Five bosons on Haldane's sphere at 2l = 8 with Gaussian repulsion

N = 5 bosons share the 9 orbitals of one Landau level on a sphere, a finite shell with l = 4. That is the value 2l = 2 N − 2 of Laughlin's ν = 1/2 state. With n_m the number of pairs of angular momentum 2l − m (m even), and Haldane's pseudopotentials V_m as coefficients,
H = 0.728 n₀ + 0.413 n₂ + 0.263 n₄ + 0.193 n₆ + 0.168 n₈.
These are the rounded values for exp(−r²/8) in the n = 0 Landau level, with r the chord in magnetic lengths ℓ and radius √4. There is no neutralizing background. Bound the ground-state energy E.

Bounds are rounded outwards (lower ones down, upper ones up), and the certificate's constant down. Gaps come from the printed numbers.

The 5 numbers n_m ≥ 0 sum to 10. Spread evenly over the pair states they give 4.721, the mean energy of all 1,287 states. The occupations 200010002 of the L_z orbitals give E ≤ 3.907. An unrestricted condensate (0.2 s) gives E ≤ 4.323. The best vector in 73 occupation states (10 ms) gives E ≤ 3.366. Gaps to the best upper bound are given as shares of the 1.355 gained below that mean.

Minimizing ⟨H⟩ over mean n_m, under conditions that every state obeys, bounds E from below. The rank-k density multipole has the square G_k = 5 + 2 Σ R_k(m) n_m ≥ 0, where the 6j symbol in R_k(m) = 9(−1)^m{4 4 8−m; 4 4 k} makes it a polynomial in x = (8 − m)(9 − m)/40 − 1: R₁ = x, R₂ = (120 x² + 3 x − 40)/77.
With G₁ alone, the minimum 3.311 has n₂ = 50/11 and n₄ = 60/11, where R₁ ≈ 0.050, −0.500 and G₁ = 0. Dually, with rounded multipliers, every V_m ≥ 0.3993 + 0.2727 R₁, and Σ R_k n_m ≥ −2.5, so E ≥ 10·0.3993 − 2.5·0.2727 ≥ 3.311.
With G₁ and G₂ alone, the minimum 3.344 has n₂ ≈ 5.27, n₄ = 130/33 and n₈ = 50/63, where R₂ ≈ −0.514, −0.149, 1.000 and G₁ = G₂ = 0. Dually, again with rounded multipliers, every V_m ≥ 0.4236 + 0.3062 R₁ + 0.0506 R₂, so E ≥ 10·0.4236 − 2.5·0.3568 ≥ 3.344.
Each row gives the bound, and the multipole that its minimum violates most, both from unrounded n_m.
conditions | E ≥ | gap | worst multipole | time
G_k, k ≤ 1 | 3.311 | 4.1% | G₂ = −1.3 | <1 ms
G_k, k ≤ 2 | 3.344 | 1.6% | all ≥ 0 | <1 ms
Onsager's choice, subtracting the potential's own multipole expansion, gives 3.323 (gap 3.2%).

A rounded certificate for the full linear program subtracts
0.153 G₁ + 0.025 G₂
from H, leaving the constant −0.89000 and pair energies ≥ 0.42338. So E ≥ 10·0.42338 − 0.89000 ≥ 3.343. The best trial state's excess of 0.023 over that sits, by unrounded values, in G₂ (90%) and n₆ (7%), with the other 3% in smaller terms. The unrounded certificate, which isn't printed, proves the stronger 3.344.

In all, 3.344 ≤ E ≤ 3.366, with the lower bound from the unrounded certificate.

The mean n_m at each optimum, and the structure factor from all the unrounded n_m (uncertified):
m | x | spread evenly | linear program | best trial
0 | 0.80 | 3.78 | 0 | 0.01
2 | 0.05 | 2.89 | 5.27 | 5.82
4 | −0.50 | 2.00 | 3.94 | 2.30
6 | −0.85 | 1.11 | 0 | 1.54
8 | −1.00 | 0.22 | 0.79 | 0.34
G_k/5 for k = 1, …, 8, linear program: 0, 0, 1.10, 1.71, 1.11, 2.33, 1.41, 1.48.
Best trial: 0.00, 0.16, 0.81, 1.67, 1.84, 1.64, 1.50, 1.55.

Adding ⟨H⟩ ≤ 3.366 and extremizing each quantity proves that every ground state has ⟨n₀⟩ ≤ 0.50, 3.38 ≤ ⟨n₂⟩ ≤ 5.90, 4.32 ≤ ⟨G₅⟩ ≤ 10.67 and G₁ ≤ 0.140. As L(L + 1) = 20 G₁, its angular momentum is L ≤ 1, out of a possible 20.